Two bosons and an impurity in a one-dimensional trap

Two identical bosons A of mass 4 and an atom B of mass 1 move on a continuous line, each in a harmonic trap with ħ = ω = 1. Pairs repel by gδ(x − x′), with g(AA) = 5 and g(AB) = 10. E is the third level of odd parity of the internal motion, without the centre of mass's ½.

Bounds are rounded outwards (lower ones down, upper ones up). Gaps come from the printed numbers.

In mass-scaled coordinates this is a plane oscillator, where a pair of reduced mass μ makes a δ line of strength γ = g√μ: 5√2 = 7.0711 for AA and 10√(4/5) = 8.9443 for AB. Each ordering fills a wedge of angle φ, with cos²φ = 2 × (4/5)/4² = 1/10 (71.565°) for AAB and cos²φ = (4/5) × (4/5)/1² = 16/25 (36.870°) for ABA. Free levels are 2, 4, 4, 6, 6, 6, 8, 8, …, and hard cores on all three pairs give 1 + 360°/71.565° in AAB, so 4 ≤ E ≤ 6.031.

In the free states with (3, 0) and (1, 2) quanta along and across AA, √π V = 7.0711 × [[1, 0], [0, 1/2]] + 2 × 8.9443 × [[49/400, −0.1169], [−0.1169, 31/80]] ≈ [[9.262, −2.091], [−2.091, 10.467]], with eigenvalues 7.688 and 12.041, so first order estimates 4 + 12.041/√π = 10.793, beyond even the hard-core value.

Weinstein weakens each line by letting it act on only n Hermite modes. With G their free resolvent, each negative eigenvalue of 1/γ + G(ε) is a level lifted above ε. Take ε = 4.86 and the mode x exp(−x²/2), which leaves 3.36 for the motion across. On one line G = Γ(−1.43)/2Γ(−0.93) = −0.0858. Between lines whose directions differ by θ, √π G = Σⱼ C(2j, j) 4⁻ʲ cos²ʲ⁻¹θ (cos²θ − 2j sin²θ)/(2j + 2 − ε):
AA and AB, θ = 71.565°: √(1/10) × [−1/2.86 + (17/20)/0.86 − (21/160)/1.14 − (53/3200)/3.14 − 0.00194/5.14 + …], so the whole series gives G = 0.0924
AB and the other AB, θ = 180° − 36.870°: −√(16/25) × [−1/2.86 + (1/25)/0.86 − (24/125)/1.14 − (608/3125)/3.14 − 0.161/5.14 + …], so G = 0.2734.
On AA and the normalized sum of the AB modes (whose coupling to AA gains √2), 1/γ + G = [[0.1414 − 0.0858, 0.1307], [0.1307, 0.1118 − 0.0858 + 0.2734]], with eigenvalues −0.0012 and 0.356. Of three free levels under 4.86, two can stay, so E ≥ 4.86. At 4.91, [[0.087, 0.117], [0.117, 0.334]] lifts zero of three, too few.

Rayleigh–Ritz with polynomials in each wedge's polar coordinates gives upper bounds. Gaps are relative to the shift from 4, about 1.67.
n | trial functions | lower | upper | gap | time
1 | hard cores | 4.86 | 6.04 | 71% | 70 ms
2 | hard cores | 5.63 | 6.04 | 25% | 80 ms
4 | 40 | 5.6710 | 5.6734 | 0.14% | 0.096 s
8 | 84 | 5.6711877 | 5.6711916 | 0.00023% | 0.14 s
16 | 180 | 5.67119002 | 5.67119021 | 1.1×10⁻⁵% | 0.30 s
So 5.67119002 ≤ E ≤ 5.67119021. Eight modes give 4.682 without AA (whose trial ⟨V⟩ is 0.226) and 4.850 without AB (whose trial ⟨V⟩ is 0.100).

The same methods enclose the other low levels of this symmetry.
level | free | bounds (lower at n = 8) | all cores hard
lowest | 2 | [3.244317, 3.244378] | 1 + 180°/71.565° ≈ 3.515 in AAB
second | 4 | [5.19113, 5.19138] | 3 + 180°/71.565° ≈ 5.515 in AAB
fourth | 6 | [7.14735, 7.14795] | 5 + 180°/71.565° ≈ 7.515 in AAB
fifth | 6 | [7.630478, 7.630496] | 3 + 360°/71.565° ≈ 8.030 in AAB
sixth | 6 | [8.099055, 8.099101] | 1 + 540°/71.565° ≈ 8.546 in AAB

Scaling all couplings:
g(AA), g(AB) | lower at n = 16 | upper
0.5, 1 | 4.5382432 | 4.5382433
2.5, 5 | 5.3844223 | 5.3844226
10, 20 | 5.8433513 | 5.8433516
50, 100 | 5.9921509 | 5.9921512